Counting the bound states of the well e^(−r) + 2e^(−3r)

In the continuum in three dimensions, H = −∇² + V(r) (ħ = 1, mass ½), with V(r) = −150(e^(−r) + 2e^(−3r)). For E = 0, −20 and −70, limit the number N(ℓ) of levels below E with angular momentum ℓ, and the total Σ(2ℓ + 1)N(ℓ).

Limits and their constants are rounded outwards to the digits shown (lower ones down, upper ones up), before being turned into whole counts. The tables' limits and the percentages come from the printed numbers.

In t = ln r, N(ℓ) counts the levels of −d²/dt² − q below −λ², where λ = ℓ + ½ and q = r²(E − V). At E = 0, q = 150r²(1 + 2e^(−2r))e^(−r), which peaks at r ≈ 1.8. As q ≤ 84.74 ≤ 9.5², only ℓ ≤ 8 can count (Hardy). Each nodal interval needs its own share of ∫q₊^p dt, where q₊ = max(q, 0) (Bargmann for p = 1, otherwise Glaser–Martin–Grosse–Thirring):
∫q₊ dt = 550/3 ≈ 183.33, times 1/2, gives N ≤ 91.67/λ
∫q₊² dt = 263125/24 ≈ 10964, times 3/16, gives N ≤ 2056/λ³
∫q₊⁴ dt ≈ 5.5647×10⁷, times 945/8192, gives N ≤ 6420000/λ⁷
∫√q₊ dt ≈ 28.538, times 2/π, gives N ≤ 18.17, as V is monotonic (Calogero–Cohn)
Solvable wells in t, with y ∝ r^b, give both limits. Morse's c + A(2y − y²) has ⌈(√A − √(λ² − c))/|b| − ½⌉ levels. Pöschl and Teller's c + Ay/(1 + y)² has ⌈(√(A + b²/4) − 2√(λ² − c))/b − ½⌉ levels. A negative count means none. Interval arithmetic proves:
(a) Aimed at ℓ = 6, y = √(r/1.8) allows q ≥ −117.23 + 200(2y − y²), so N ≥ ⌈27.784 − 2√(λ² + 117.23)⌉.
(b) Aimed at ℓ = 0, y = (r/2.1)^(3/4) allows q ≥ −17.78 + 93(2y − y²), so N ≥ ⌈12.358 − 4√(λ² + 17.78)/3⌉.
(c) Aimed at ℓ = 6, y = (r/1.6)² allows q ≤ 14.21 + 312y/(1 + y)², so N ≤ ⌈8.346 − √(λ² − 14.21)⌉ for λ² > 14.21.
(d) Aimed at ℓ = 0, y = (r/1.7)^(3/2) allows q ≤ 344y/(1 + y)², so N ≤ ⌈11.875 − 4λ/3⌉.
The table has the three integral limits that depend on λ, which are to be rounded down, and the lettered ones, which are to be rounded up. Then come the range that all the limits prove, Calogero and Cohn's included, and the true N from a validated node count.
ℓ | p=1 | p=2 | p=4 | (a) | (b) | (c) | (d) | proved | N
0 | 183.4 | 16500 | 822000000 | 6.10 | 6.69 | none | 11.21 | 7–12 | 9
1 | 61.2 | 610 | 376000 | 5.92 | 6.39 | none | 9.88 | 7–10 | 8
2 | 36.7 | 132 | 10600 | 5.55 | 5.82 | none | 8.55 | 6–9 | 7
3 | 26.2 | 47.96 | 998 | 5.02 | 5.05 | none | 7.21 | 6–8 | 6
4 | 20.4 | 22.6 | 172 | 4.33 | 4.13 | 5.89 | 5.88 | 5–6 | 5
5 | 16.7 | 12.4 | 42.2 | 3.49 | 3.11 | 4.35 | 4.55 | 4–5 | 4
6 | 14.2 | 7.49 | 13.1 | 2.52 | 2.02 | 3.06 | 3.21 | 3–4 | 3
7 | 12.3 | 4.88 | 4.81 | 1.44 | 0.88 | 1.87 | 1.88 | 2 | 2
8 | 10.8 | 3.35 | 2.01 | 0.25 | −0.30 | 0.73 | 0.55 | 1 | 1
The total, 285, is bracketed by 7 + 21 + 30 + 42 + 45 + 44 + 39 + 30 + 17 = 275 and 12 + 30 + 45 + 56 + 54 + 55 + 52 + 30 + 17 = 351. For ℓ ≤ 8, Bargmann alone allows 1616, and all the integrals 767. Numerically, as λ rises from ½, N drops at λ ≈ 0.944, 2.170, 3.279, 4.310, 5.282, 6.210, 7.099, 7.958 and 8.796. These have Σλ ≈ 46.048 and Σλ³ ≈ 2055.5, which are 50% and 99.98% of their Lieb–Thirring limits, 91.67 and 2056.

At E = −20, q = 10r²(−2 + 15e^(−r) + 30e^(−3r)), which peaks at r ≈ 1.0 and vanishes at 2.05. As q ≤ 50.12 ≤ 7.5², only ℓ ≤ 6 can count. The integrals are about 81.904, 2917.9, 5231200 and 16.595, so N ≤ 40.96/λ, 547.2/λ³, 603500/λ⁷ and 10.57.
(a) Aimed at ℓ = 4, y = r allows q ≥ −13.89 + 64(2y − y²), so N ≥ ⌈7.500 − √(λ² + 13.89)⌉.
(b) Aimed at ℓ = 0, y = (r/1.1)^(5/4) allows q ≥ −1.4 + 49(2y − y²), so N ≥ ⌈5.100 − 4√(λ² + 1.4)/5⌉.
(c) Aimed at ℓ = 4, y = (r/0.91)^(5/2) allows q ≤ 10.15 + 172y/(1 + y)², so N ≤ ⌈4.770 − 4√(λ² − 10.15)/5⌉ for λ² > 10.15.
(d) Aimed at ℓ = 0, y = (r/0.79)² allows q ≤ 0.04 + 232y/(1 + y)², so N ≤ ⌈7.133 − √(λ² − 0.04)⌉.
ℓ | p=1 | p=2 | p=4 | (a) | (b) | (c) | (d) | proved | N
0 | 81.92 | 4380 | 77300000 | 3.73 | 4.07 | none | 6.68 | 5–7 | 5
1 | 27.4 | 163 | 35400 | 3.48 | 3.57 | none | 5.65 | 4–6 | 4
2 | 16.4 | 35.1 | 989 | 3.01 | 2.88 | none | 4.65 | 4–5 | 4
3 | 11.8 | 12.8 | 93.8 | 2.38 | 2.14 | 3.62 | 3.64 | 3–4 | 3
4 | 9.11 | 6.01 | 16.2 | 1.65 | 1.37 | 2.23 | 2.64 | 2–3 | 2
5 | 7.45 | 3.29 | 3.97 | 0.85 | 0.59 | 1.19 | 1.64 | 1–2 | 1
6 | 6.31 | 1.993 | 1.24 | 0.007 | −0.19 | 0.24 | 0.64 | 1 | 1
The total, 100, is bracketed by 5 + 12 + 20 + 21 + 18 + 11 + 13 = 100 and 7 + 18 + 25 + 28 + 27 + 22 + 13 = 140.

At E = −70, q = 10r²(−7 + 15e^(−r) + 30e^(−3r)), which peaks at r ≈ 0.56 and vanishes at 1.00. As q ≤ 22.46 ≤ 5.5², only ℓ ≤ 4 can count. The integrals are about 31.331, 489.20, 173440 and 9.7659, so N ≤ 15.67/λ, 91.73/λ³, 20010/λ⁷ and 6.22.
(a) Aimed at ℓ = 3, y = r/0.56 allows q ≥ −13.73 + 36(2y − y²), so N ≥ ⌈5.500 − √(λ² + 13.73)⌉.
(b) Aimed at ℓ = 0, y = (r/0.59)^(3/2) allows q ≥ −0.25 + 22(2y − y²), so N ≥ ⌈2.626 − 2√(λ² + 0.25)/3⌉.
(c) Aimed at ℓ = 3, y = (r/0.53)³ allows q ≤ 6.05 + 68y/(1 + y)², so N ≤ ⌈2.294 − 2√(λ² − 6.05)/3⌉ for λ² > 6.05.
(d) Aimed at ℓ = 0, y = (r/0.41)^(5/2) allows q ≤ 0.2 + 124y/(1 + y)², so N ≤ ⌈3.983 − 4√(λ² − 0.2)/5⌉.
ℓ | p=1 | p=2 | p=4 | (a) | (b) | (c) | (d) | proved | N
0 | 31.4 | 734 | 2570000 | 1.76 | 2.15 | none | 3.81 | 3–4 | 3
1 | 10.5 | 27.2 | 1180 | 1.50 | 1.57 | none | 2.84 | 2–3 | 2
2 | 6.27 | 5.88 | 32.8 | 1.03 | 0.92 | 1.996 | 2.02 | 2 | 2
3 | 4.48 | 2.14 | 3.12 | 0.40 | 0.26 | 0.64 | 1.21 | 1 | 1
4 | 3.49 | 1.01 | 0.54 | −0.33 | −0.40 | −0.21 | 0.41 | 0 | 0
The total, 26, is bracketed by 3 + 6 + 10 + 7 = 26 and 4 + 9 + 10 + 7 = 30.